Random pinning in a harmonic diamond lattice: the zero-point energy

Atoms of mass 1 on the infinite diamond lattice have one displacement x each. A site has 4 neighbours. A bond costs ½K(x_i − x_j)², with K = 1, and each site has a tether 2x². Independently, with probability 1/2, each tether has its stiffness multiplied by 16.
Bound the quantum ground-state energy per atom, e, with ħ = 1.

Bounds and ranges, including those in percent, are rounded outwards (lower ends down, upper ends up). Gaps and other percentages come from the printed bounds.

Let ξ = 1 or 16 be the factor on a tether's stiffness, so that ξ_k = ⟨ξᵏ⟩ = 17/2, 257/2, 4097/2, 65537/2. With D the force-constant matrix in mass-weighted coordinates, e = ½ tr √D per atom. This is 1.402755 to 1.402756 if every ξ = 1, and 4.122659 to 4.122660 if every ξ = 16. It is jointly concave in the ξ's and, as a trace norm, jointly convex in their square roots. By Jensen's inequality, the uniform crystal with ξ = 17/2 gives e ≤ 3.082, and that with ξ = 25/4 = ⟨√ξ⟩² gives e ≥ 2.690. Raising one ξ lowers D^(−1/2), and with it the slope of e in any other, so e is also concave in the probability. Two pure domains thus give e ≥ 1/2 × 1.402755 + 1/2 × 4.122659 ≥ 2.762.

At most μ₀ = 1 mode per atom can have ω > 0. The moments μ_k = tr Dᵏ per atom are sums over closed walks on the atoms. Staying has the weight (4 + 4ξ)/m, and stepping along a bond −K/m. Using one tether j times brings a factor ξ_j:
μ₁ = 4 + 4ξ₁ = 38
μ₂ = 20 + 32ξ₁ + 16ξ₂ = 2348
μ₃ = 112 + 240ξ₁ + 192ξ₂ + 64ξ₃ = 157928
μ₄ = 668 + 1792ξ₁ + 1792ξ₂ + 128ξ₁² + 1024ξ₃ + 256ξ₄ = 10741820

Now 2e sums ω over the modes, and μ_k sums ω²ᵏ. By Hölder's inequality, e ≤ ½√(μ₀μ₁) ≤ 3.0823 and e ≥ ½√(μ₁³/μ₂) ≥ 2.4171. Polynomials that are nonnegative for ω ≥ 0 and have no odd power beyond ω, summed over the modes, do better:
(ω − 3)²(ω − 8)²(ω² + 22ω + 145) = ω⁶ − 170ω⁴ + 13465ω² − 63888ω + 83520 ≥ 0, so 127776e ≤ 83520μ₀ + 13465μ₁ − 170μ₂ + μ₃, or e ≤ 2.7702.
ω(ω − 3)²(ω − 8)²(145ω³ + 3190ω² + 23929ω + 63888) = 145ω⁸ − 21746ω⁶ + 1037665ω⁴ − 19949760ω² + 36799488ω ≥ 0, so 73598976e ≥ 19949760μ₁ − 1037665μ₂ + 21746μ₃ − 145μ₄, or e ≥ 2.6955.

Such polynomials with n double roots need the moments up to μ_2n, and the best roots are Gauss nodes. The moments are exact, from an expansion in the fluctuations of ξ with the listed number of terms.
n | μ_2n/μ_(2n−1) | terms | e ≥ | e ≤ | gap/upper bound | seconds from n − 1 to n
2 | 68.0 | 26 | 2.7520 | 2.7668 | 0.53% | 0.002
3 | 68.2 | 94 | 2.7603 | 2.7657 | 0.20% | 0.004
4 | 68.2 | 320 | 2.764516 | 2.764765 | 0.0090% | 0.005
5 | 68.3 | 1068 | 2.764661 | 2.764757 | 0.0035% | 0.01
6 | 68.4 | 3508 | 2.764742 | 2.764749 | 0.00025% | 0.03
In all, 2.764742 ≤ e ≤ 2.764749.

The random mixture lies 0.073% to 0.074% above two pure domains. At other probabilities, with n = 11:
probability | μ₁ | μ₂ | e ≥ | e ≤ | excess over domains
0.1 | 14 | 524 | 1.675491 | 1.675492 | 0.044% to 0.045%
0.25 | 23 | 1208 | 2.084275 | 2.084276 | 0.074% to 0.075%
0.75 | 53 | 3488 | 3.444200 | 3.444201 | 0.044% to 0.045%
0.9 | 62 | 4172 | 3.851393 | 3.851394 | 0.018% to 0.019%